Stark shift of SrF₂ at 50 kV/cm

Treat SrF₂ as a rigid rotor with principal axes a, b and c, ignoring nuclear spin. Its calculated dipole (B3LYP/def2-TZVPPD) is 6.07 D along the b axis. With no angular momentum about the field, a state is a function of the field's direction n = (x, y, z) in the frame (a, b, c). In GHz, with its rounded rotational constants, a coupling of 0.5034 per D·kV/cm and L = −i n×∇ on the unit sphere,

H = 24 L_x² + 3.55 L_y² + 3.1 L_z² − 153y.

Bound its lowest eigenvalue E, and how well 50 kV/cm orients the dipole. All claims are about this model, not about experiment.

Bounds, including derived ones and any figure marked "at least", are rounded outwards (lower ones down, upper ones up). Gaps and percentages come from the printed bounds.

The field term alone gives E ≥ −153. To use the kinetic energy, take Barta's bound E ≥ min Hψ/ψ with ψ = exp(k·n). The linear part of this local energy is (27.1k_y − 153)y, when k_x = k_z = 0, and the rest is −24(n×k)_x² − 3.55(n×k)_y² − 3.1(n×k)_z². Cancelling the linear part, with k ≈ (0, 5.65, 0), proves E ≥ −765, worse than before. The better choice k = (0, 1.6, 0) has

Hψ/ψ ≈ −109.64y − 7.94x² − 61.44z².

Add 61.5(x² + y² + z² − 1), which is zero, and complete the squares:

53.56x² + 61.5(y − 0.8914)² + 0.06z² − 110.37.

Done in exact fractions, this gives E ≥ −110.4.

From above, k = (0, 2.4, 0) has |⟨n⟩| = coth 2|k| − 1/(2|k|) = 0.79180, with |k| = 2.4000, and energy (0.79180/2.4000)(13.55·2.4² − 153·2.4). Hence E ≤ −95.3.

For a convergent ladder, keep the spherical harmonics up to J, and within the rest replace the field term by its minimum, −153. That lowers H and leaves only shell J + 1 coupled; higher shells lie above 3.1(J + 2)(J + 3) − 153. At J = 0 the coupled levels solve E = −153²/[3(−125.9 − E)], the rest of shell 1 lies at −146.3 and −125.5, and the bound is the least of all these.

J | lower | Ritz (upper) | gap/|E| | time
0 | −172 | 0 | 174% | 5 ms
1 | −153 | −75 | 79% | 6 ms
2 | −133 | −93 | 40% | 5 ms
3 | −113 | −97 | 16% | 5 ms
4 | −99.45 | −98.76 | 0.70% | 7 ms
5 | −98.943 | −98.902 | 0.041% | 8 ms
6 | −98.9185 | −98.9162 | 0.0023% | 9 ms
7 | −98.917384 | −98.917291 | 9.4×10⁻⁵% | 10 ms
8 | −98.917346 | −98.917342 | 4.0×10⁻⁶% | 20 ms

So the exponentials miss E by 12% from below and 3.7% from above, and the ladder passes them at J = 4 and J = 3. Second-order perturbation theory, −(153²/27.1)/3 = −288, is too low by at least 180. Harmonic libration about the field, with quanta 30.80 and 85.70, gives half their sum less 153, or −94.75, too high by at least 4.1.

E is concave in the field, and its slope against the relative field is −153⟨cos⟩, for the angle between dipole and field. At 49.5 and 50.5 kV/cm it is at least −97.6809 and −100.1553, against at most −98.9173 midway. So (−97.6809 + 98.9173)/0.01 ≤ 153⟨cos⟩ ≤ (−98.9173 + 100.1553)/0.01, and for SrF₂ ⟨cos⟩ lies in [0.8081, 0.8092]. The next eigenvalue of this H, 6.65 above E without a field, lies in [−70.29364, −70.29356] by the last row's matrices, which is 28.6237 to 28.6238 above it.

Gaps and ratios use the printed bounds unless stated. Intermediate decimals and uncertified values are each rounded from full precision. The comparisons with E use the table's best bounds, which are tighter than the worked exponentials'.